Entropy of multiple bonds with restricted valence on the square lattice

Each edge of the infinite square lattice has a bond order from 0 to 2, and the four orders at a vertex must sum to 2. All such assignments have weight 1. Bound κ = lim Z^(1/N), where Z sums these weights on a rectangle of N vertices, with the outgoing edges free. The entropy per vertex is ln κ.

Bounds are rounded outwards (lower ones down, upper ones up), and the gaps between them come from the printed numbers.

Let λₙ and μₙ be the growth factors of Z per row on an open strip and on a cylinder, with rows of n vertices. Building Z column by column instead uses a matrix S that is symmetric, because the weights are mirror symmetric. Rayleigh's principle for S, with half of a strip as trial vector, gives κ^(n−m) ≥ λₙ/λₘ for even m < n, and tr Sⁿ gives κⁿ ≤ μₙ for even n (Calkin–Wilf).

Each growth factor is the top eigenvalue of a transfer matrix T, in which a row stands for the n edges that lead to the next. Rows equivalent under spatial symmetry form one class. Entry (i, j) sums the weights of all rows of class j that can follow one of class i. Rows that are forbidden, or that nothing can follow, are left out.

With no vertices a row is one free edge, so λ₀ = 3.
Strip of 1, on 0, 1, 2: T = [3 2 1; 2 1 0; 1 0 0] has the characteristic factor x³ − 4x² − 2x + 1, so λ₁ ≈ 4.4027.
Strip of 2, on 00, 01, 02, 11, 12, 22: T = [3 4 2 2 2 1; 2 3 1 1 1 0; 1 1 1 0 0 0; 2 2 0 1 0 0; 1 1 0 0 0 0; 1 0 0 0 0 0] has the characteristic factor x⁵ − 7x⁴ − 6x³ + 10x² − 1, so λ₂ ≈ 7.6157.
Cylinder of 2, joined both ways round, on 00, 01, 02, 11, 12, 22: T = [3 0 0 2 0 1; 0 2 0 0 1 0; 0 0 1 0 0 0; 2 0 0 1 0 0; 0 1 0 0 0 0; 1 0 0 0 0 0] has the characteristic factor x³ − 4x² − 2x + 1, so μ₂ ≈ 4.4027.
Strip of 3, on 000, 001, 002, 010, 011, 012, 020, 021, 022, 101, 102, 111, 112, 121, 122, 202, 212, 222: T = [3 4 2 2 4 2 1 2 2 1 0 2 2 1 2 0 0 1; 2 2 0 2 3 1 1 2 1 0 0 1 0 1 1 0 0 0; 1 0 0 1 1 0 1 1 1 0 0 0 0 0 0 0 0 0; 2 4 2 1 2 2 0 0 0 2 2 1 2 0 0 0 1 0; 2 3 1 1 2 1 0 0 0 1 0 1 1 0 0 0 0 0; 1 1 0 1 1 1 0 0 0 0 0 0 0 0 0 0 0 0; 1 2 2 0 0 0 0 0 0 1 2 0 0 0 0 1 0 0; 1 2 1 0 0 0 0 0 0 1 1 0 0 0 0 0 0 0; 1 1 1 0 0 0 0 0 0 0 0 0 0 0 0 0 0 0; 1 0 0 2 2 0 1 2 0 0 0 0 0 1 0 0 0 0; 0 0 0 1 0 0 1 1 0 0 0 0 0 0 0 0 0 0; 2 2 0 1 2 0 0 0 0 0 0 1 0 0 0 0 0 0; 1 0 0 1 1 0 0 0 0 0 0 0 0 0 0 0 0 0; 1 2 0 0 0 0 0 0 0 1 0 0 0 0 0 0 0 0; 1 1 0 0 0 0 0 0 0 0 0 0 0 0 0 0 0 0; 0 0 0 0 0 0 1 0 0 0 0 0 0 0 0 0 0 0; 0 0 0 1 0 0 0 0 0 0 0 0 0 0 0 0 0 0; 1 0 0 0 0 0 0 0 0 0 0 0 0 0 0 0 0 0] maps (209, 130, 46, 142, 113, 50, 52, 47, 30, 70, 19, 88, 36, 42, 26, 4, 11, 16) to (2709, 1683, 593, 1847, 1466, 644, 673, 604, 385, 907, 241, 1134, 464, 539, 339, 52, 142, 209), so 241/19 ≤ λ₃ ≤ 209/16. Numerically, λ₃ ≈ 12.950.
Cylinder of 3, on 000, 001, 002, 011, 012, 022, 111, 112, 122, 222: T = [1 0 3 3 0 0 0 3 0 1; 0 3 0 0 2 0 1 0 1 0; 1 0 0 1 0 1 0 0 0 0; 1 0 1 2 0 0 0 1 0 0; 0 1 0 0 1 0 0 0 0 0; 0 0 1 0 0 0 0 0 0 0; 0 3 0 0 0 0 1 0 0 0; 1 0 0 1 0 0 0 0 0 0; 0 1 0 0 0 0 0 0 0 0; 1 0 0 0 0 0 0 0 0 0] has the characteristic factor x⁶ − 3x⁵ − 11x⁴ + 7x³ + 8x² − 3x − 1, so μ₃ ≈ 4.8930.

Each eigenvalue lies between a Rayleigh quotient and the largest ratio (Tv)ᵢ/vᵢ of a positive vector (Collatz–Wielandt), and what follows uses those enclosures unrounded, or the exact values. The table skips some odd n, takes the best m, and gives the least gap so far in ln κ over the entropy, Δ ≈ 0.55 per vertex.
n | m | κ ≥ | κ ≤ | gap/Δ | time
1 | 0 | 1.4675 | – | – | <0.01 s
2 | 0 | 1.5932 | 2.0983 | 50% | <0.01 s
3 | 2 | 1.7004 | – | 38% | <0.01 s
4 | 2 | 1.7124 | 1.8060 | 9.7% | <0.01 s
5 | 4 | 1.7253 | – | 8.3% | <0.01 s
6 | 4 | 1.7272 | 1.7625 | 3.7% | 0.01 s
8 | 6 | 1.7309 | 1.7497 | 2.0% | 0.09 s
10 | 8 | 1.7324 | 1.7442 | 1.2% | 1 s
12 | 10 | 1.7332 | 1.7413 | 0.85% | 15 s

Parity matters here: μ₃^(1/3) = 1.698 is below κ.

Altogether 0.5499 ≤ ln κ ≤ 0.5547. With activities exp(∓0.2/2) for state 2, μ₁₂ gives κ ≤ 1.7202 and κ ≤ 1.7653. By convexity, with κ ≥ 1.7332, its share ρ of the edges obeys 0.037 ≤ ρ ≤ 0.092.